Bounds on the magnetization of the ionic Hubbard model on a branched chain with five sites per cell at n = 1

Spin-½ electrons move on an infinite one-dimensional lattice with sites A, B, C, D and E in each cell. Each cell's bonds, with the far end's cell offset in brackets, are of three types:
  α: A–C, A–D
  β: B–E
  γ: D–E, E–C(1)
Coordination numbers are 2 for A, C and D, 1 for B, and 3 for E.

  H = −Σ_bonds t T_ij + Σ_sites [(U/2) q_i² + ε q_i],

with T_ij = Σ_σ (c†_iσ c_jσ + h.c.) and q_i = n_i − 1. Here t = 1 and U = 12; ε = 1 on A and E; ε = −1 on B, C and D. There is n = 1 electron per site. Let m be twice the total Sᶻ per site, and e(m) the lowest energy per site at that m. How large can m be in a ground state, with and without a field term −b m?

Bounds are rounded outwards (lower ones down, upper ones up), and the lines' intercepts down. Percentages come from the printed numbers, and the percentage of saturation is rounded up.

Lower bounds come from Anderson's argument. In a symmetry-averaged state equivalent terms have equal means, so one cell of H − μ Σ q_i − 2bSᶻ has the same mean as any cluster operator h with the same total coefficient for each type of term. That mean is at least the lowest level of h over all particle numbers. The equivalent sites are C ~ D. The coefficients are optimized on the sites A0 B0 D0 E0, and then on A0 B0 C0 D0 E0 A1 C1, there with T_ij and S_i·S_j allowed on further pairs (S_i the spin at i), in 4 s a point. Sites are named by position, so B1 is site B of cell 1. Upper bounds are from matrix-product states of bond dimension up to 56. The gap between the two is given relative to the energy 0.2229 that the lowest trial state gains over uncorrelated sites, filled at random so as to minimize just the on-site terms. These have energy 0.

At m = 1/5, with sites numbered from 1 as listed, the coefficients on four sites, at μ = −2.959 and b = 0.135, round to
  h = −2 T_13 − T_24 − 2 T_34 + 6 q_1² + 6 q_2² + 12 q_3² + 6 q_4² + 3.959 q_1 + 1.959 q_2 + 3.918 q_3 + 3.959 q_4 − 0.27 Sᶻ_1 − 0.27 Sᶻ_2 − 0.54 Sᶻ_3 − 0.27 Sᶻ_4.
With 0, 1, 2, … electrons the lowest levels are about 16.20, 6.74, 2.24, −0.48, −1.575, 6.11, 15.56, 26.49, 43.79. The proved minimum gives e ≥ [−1.5752 + 0.135]/5 ≥ −0.2881.

At m = 13/15, the coefficients on four sites, at μ = −2.96 and b = 0.46, round to
  h = −2 T_13 − T_24 − 2 T_34 + 6 q_1² + 6 q_2² + 12 q_3² + 6 q_4² + 3.96 q_1 + 1.96 q_2 + 3.92 q_3 + 3.96 q_4 − 0.92 Sᶻ_1 − 0.92 Sᶻ_2 − 1.84 Sᶻ_3 − 0.92 Sᶻ_4.
The levels are about 16.20, 6.13, 1.30, −1.02, −2.304, 5.61, 15.21, 25.89, 43.80. The proved minimum gives e ≥ [−2.3036 + 0.46 × 13/3]/5 ≥ −0.0621. A separate certificate, not shown, has less rounded coefficients, and its own minimum over all particle numbers gives −0.0617.

The table's other lower bounds, including all those on 7 sites, come from separate certificates that are not shown. Unless stated otherwise, what follows uses the better lower bound in each row. Full polarization is m = 1. Each certificate holds at every m, as a line of slope b below e(m).
m | lower bound, 4 sites | lower bound, 7 sites | upper bound | gap | the better bound's line
0 | −0.3107 | −0.2261 | −0.2229 | 1.4% | −0.2261
1/5 | −0.2881 | −0.2255 | −0.2229 | 1.2% | −0.2381 + 0.063m
2/5 | −0.2611 | −0.1939 | −0.1898 | 1.8% | −0.2691 + 0.188m
3/5 | −0.1847 | −0.1453 | −0.1445 | 0.36% | −0.3175 + 0.287m
4/5 | −0.0925 | −0.0748 | −0.0738 | 0.45% | −0.3732 + 0.373m
13/15 | −0.0617 | −0.0499 | −0.0494 | 0.22% | −0.3732 + 0.373m
The fully polarized state is a single product state, with e(1) = 0 exactly.

Without a field, no line may lie above a trial energy at the ground state's m. Here the state with m = 0 reaches −0.2229, so m ≤ (−0.2229 + 0.2381)/0.063 ≤ 0.25. That is 25% of saturation at most. By convexity and spin reversal e(0) is the minimum, so full polarization costs at least 0.0000 + 0.2229 = 0.2229 and at most 0.0000 + 0.2261 = 0.2261 per site. To beat the state with m = 13/15, saturation needs b ≥ (0.0000 + 0.0494)/(2/15) ≥ 0.370.

In a field, m minimizes e − bm. A line a + sm and a trial value Φ of e − bm then require a + (s − b)m ≤ Φ.
  At b = 0.08 the state with m = 1/5 reaches −0.2389, so m ≥ (−0.2389 + 0.2261)/(0 − 0.08) ≥ 0.16 and m ≤ (−0.2389 + 0.2691)/(0.188 − 0.08) ≤ 0.28.
  At b = 0.14 the state with m = 1/5 reaches −0.2509, so m ≥ (−0.2509 + 0.2261)/(0 − 0.14) ≥ 0.17 and m ≤ (−0.2509 + 0.2691)/(0.188 − 0.14) ≤ 0.38.
  At b = 0.22 the state with m = 2/5 reaches −0.2778, so m ≥ (−0.2778 + 0.2691)/(0.188 − 0.22) ≥ 0.27 and m ≤ (−0.2778 + 0.3175)/(0.287 − 0.22) ≤ 0.60.
  At b = 0.3 the state with m = 3/5 reaches −0.3245, so m ≥ (−0.3245 + 0.3175)/(0.287 − 0.3) ≥ 0.53 and m ≤ (−0.3245 + 0.3732)/(0.373 − 0.3) ≤ 0.67.

Convexity also brackets the field that holds a given m between chords (lower limits under 0.01 are left out):
  m = 1/5: b ≤ (−0.1898 + 0.2255)/0.2 ≤ 0.18
  m = 2/5: b ≥ (−0.1939 + 0.2229)/0.2 ≥ 0.14 and b ≤ (−0.1445 + 0.1939)/0.2 ≤ 0.25
  m = 3/5: b ≥ (−0.1453 + 0.1898)/0.2 ≥ 0.22 and b ≤ (−0.0738 + 0.1453)/0.2 ≤ 0.36
  m = 4/5: b ≥ (−0.0748 + 0.1445)/0.2 ≥ 0.34 and b ≤ (0.0000 + 0.0748)/0.2 ≤ 0.38
  m = 13/15: b ≥ (−0.0499 + 0.0738)/(1/15) ≥ 0.35 and b ≤ (0.0000 + 0.0499)/(2/15) ≤ 0.38